Second-order bounds on the quadrupole moment Θ_zz of bismuthine

Bismuthine, BiH₃, has three equal bonds from Bi, spaced evenly about the z axis at the polar angle ∠HBiz, one of them in the yz plane. It has Bi–H = 1.81 Å and ∠HBiz = 55°. Ĥ is the Coulomb Hamiltonian of 8 electrons (18 more are frozen) in 8 orbitals: 4a₁² 4e⁴ 5a₁² of Hartree–Fock (RHF) in def2-TZVP (whose core potential replaces a further 60 electrons, not counted in the labels), and the span of their 4 most occupied MP2 natural virtuals. Its rounded integrals define a finite-basis problem, not the continuum one. Energies are in Eh, with totals counted from E(RHF) = −215.263 Eh. The Fock levels are 4a₁ −0.776, 4e −0.435, 5a₁ −0.367, 5e 0.230, 6a₁ 0.355 and 7a₁ 0.456. Percentages are uncertified weights of vectors in excitations i → a of the RHF determinant (only the largest are listed).

ψ is the lowest of 924 ¹A′ states (in Cs), and A is the quadrupole moment Θ_zz, ½Σq(3z² − r²) over all charges q, about the centre of nuclear charge (in ea₀²). Operators are projected on these states. Enclose ⟨A⟩ in ψ with a width quadratic in the error of the trial states φ: configuration interaction truncated by excitation rank. A sharp floor under the second level may be used. Bounds are rounded outwards. Widths are taken from the printed bounds; other table entries, intermediate steps and diagnostics use unrounded values.

As exceptions, shares of the width and ratios quoted in the text come from the printed numbers. The bound s on the sine of φ's angle to ψ is rounded up.

The one-electron matrix of A has the rounded eigenvalues −5.81, −3.4, 0.1 (×2), 0.25, 1.69 (×2), 1.98, and the nuclei and frozen electrons add −0.96. Filling the unrounded ones from either end with 4 pairs gives A₋ = −19 ≤ A ≤ A₊ = 10.3. The second ¹A′ level (74% 5a₁ → 5e), rounded down, is β = 0.291. A verified Cholesky factorization of Ĥ − β plus a rank-one term proves that only ψ lies below it (this step needs the whole matrix, and is not timed below). Let E and a be the means in φ, r = (Ĥ − E)φ, σ = ‖r‖ and f = (A − a)φ. By Temple and Eckart, the sine of φ's angle to ψ is at most s = σ/√(σ² + (β − E)²).

For x ⊥ φ, subtracting [Ĥ, |x⟩⟨φ| − |φ⟩⟨x|] from A leaves ⟨A⟩ unchanged since ψ is an eigenstate (the hypervirial theorem). In φ, the mean becomes a′ = a − 2⟨r, x⟩ and the spread ρ = ‖f − Kx‖, where K is Ĥ − E projected off φ. Splitting ψ along and across φ then puts ⟨A⟩ between a′ ∓ 2sρ + s²(A∓ − a′ ∓ 2σ‖x‖), and solving Kx ≈ f removes the term linear in s.

CISDTQ5 has E = −0.0612 and σ = 0.008074, so s = 0.008074/√(0.008074² + 0.3522²) ≈ 0.0230. It has a = −1.4153, ‖f‖ = 5.252 and ⟨r, f⟩ = 1.51×10⁻⁵. On f, K has mean 0.78176 and root mean square 0.82655, so the best multiple is x = (0.78176/0.82655²) f = 1.14 f, with ρ = 5.252×√(1 − (0.78176/0.82655)²) ≈ 1.71. With x minimizing ρ among m vectors f, Kf, …:
m | ms | ρ | ‖x‖ | a′ | 2sρ | lower | upper
0 | – | 5.25 | 0 | −1.4153 | 0.241 | −1.67 | −1.16
1 | 3 | 1.71 | 6.01 | −1.4153 | 0.0782 | −1.51 | −1.33
2 | 6 | 0.647 | 7.76 | −1.4153 | 0.0297 | −1.455 | −1.379
4 | 9 | 0.162 | 8.29 | −1.4152 | 0.00745 | −1.432 | −1.401
8 | 13 | 0.0120 | 8.35 | −1.4151 | 0.000551 | −1.426 | −1.408
16 | 18 | 2.83×10⁻⁵ | 8.35 | −1.4151 | 1.30×10⁻⁶ | −1.425 | −1.408

At m = 8 the bounds are −1.4151 − 0.000551 − 0.000525×(17.58 + 0.13) and −1.4151 + 0.000551 + 0.000525×(11.72 + 0.13). The two terms in ρ are then 6.1% of the width, against 95% at m = 0. The last x is 42% 5a₁ → 6a₁, 24% 4a₁ → 7a₁ and 13% 4e → 5e, and its largest contributions to a′ − a are 0.00016 (4e⁴ 5a₁² → 5e⁴ 6a₁²), 3.2×10⁻⁵ (4a₁² 4e² 5a₁² → 5e⁴ 6a₁²) and −2.8×10⁻⁵ (4a₁² 4e⁴ → 5e⁴ 6a₁²).

Diagonalization gives −1.415140, from which these errors are counted. Each row uses the first m within 15% of its best width, and the last column divides its width by 0.125, the distance from RHF's −1.540 to the uncertified true −1.415 (A₋ or A₊ marks a bound no better than that):
φ | dimension | σ | s | error of a | of the last a′ | width at m = 0 | m used | lower | upper | relative width
RHF | 1 | 0.246 | 0.646 | −0.12 | 0.024 | 26 | 4 | −12 | 6 | 140
CISD | 87 | 0.0705 | 0.198 | −0.0040 | 0.00073 | 5.4 | 8 | −2.2 | −0.9 | 10
CISDT | 299 | 0.0646 | 0.182 | −0.011 | −0.00038 | 4.9 | 8 | −2.1 | −0.9 | 9.6
CISDTQ | 625 | 0.0105 | 0.0299 | 0.00030 | 3.1×10⁻⁵ | 0.66 | 8 | −1.432 | −1.403 | 0.23
CISDTQ5 | 837 | 0.00807 | 0.0230 | −0.00012 | −2.5×10⁻⁶ | 0.51 | 8 | −1.426 | −1.408 | 0.14
CISDTQ56 | 913 | 0.000508 | 0.00145 | −4.4×10⁻⁷ | 7.4×10⁻⁸ | 0.032 | 16 | −1.415177 | −1.415115 | 0.00050

From CISD to CISDTQ56, s falls 140-fold, the plain width 170-fold and the corrected one 21000-fold. The RHF value, −1.5397681, is first excluded by CISDTQ, and CISDTQ56 proves that correlation in this space raises ⟨A⟩ by 0.124591 to 0.124654 ea₀². ⟨A⟩ is negative, as CISD is the first to prove. Of the uncertified shift, 0.125, changes of occupation (chiefly 4e −0.082, 5a₁ −0.042, 5e +0.088, 6a₁ +0.034 and 7a₁ +0.008) supply 0.021. The other 0.104 is off-diagonal, A_pq times the density matrix, with its largest terms from 5a₁–6a₁ (2×1.76×0.0215 ≈ 0.076), 4e–5e (4×0.757×0.0232 ≈ 0.070) and 5a₁–7a₁ (2×1.27×(−0.0153) ≈ −0.039).

Changing Bi–H from 1.81 Å, with new orbitals, CISDTQ56 gives:
Bi–H | RHF | range | s | m | ρ | a′ | lower | upper
1.60 Å | −1.92 | [−19.1, 10] | 0.00083 | 16 | 1.3×10⁻⁵ | −1.819657 | −1.819670 | −1.819649
2.10 Å | −0.82 | [−18.7, 10.8] | 0.0034 | 16 | 3.9×10⁻⁵ | −0.67335 | −0.67356 | −0.67322
2.40 Å | −0.11 | [−18.2, 11.5] | 0.0086 | 16 | 0.00027 | 0.0336 | 0.0322 | 0.0345
2.90 Å | 0.65 | [−16.9, 12] | 0.043 | 16 | 0.0017 | 0.658 | 0.625 | 0.679

So ⟨A⟩ rises at each step from 1.60 Å to 2.90 Å, and it has opposite signs at 2.10 Å and 2.40 Å.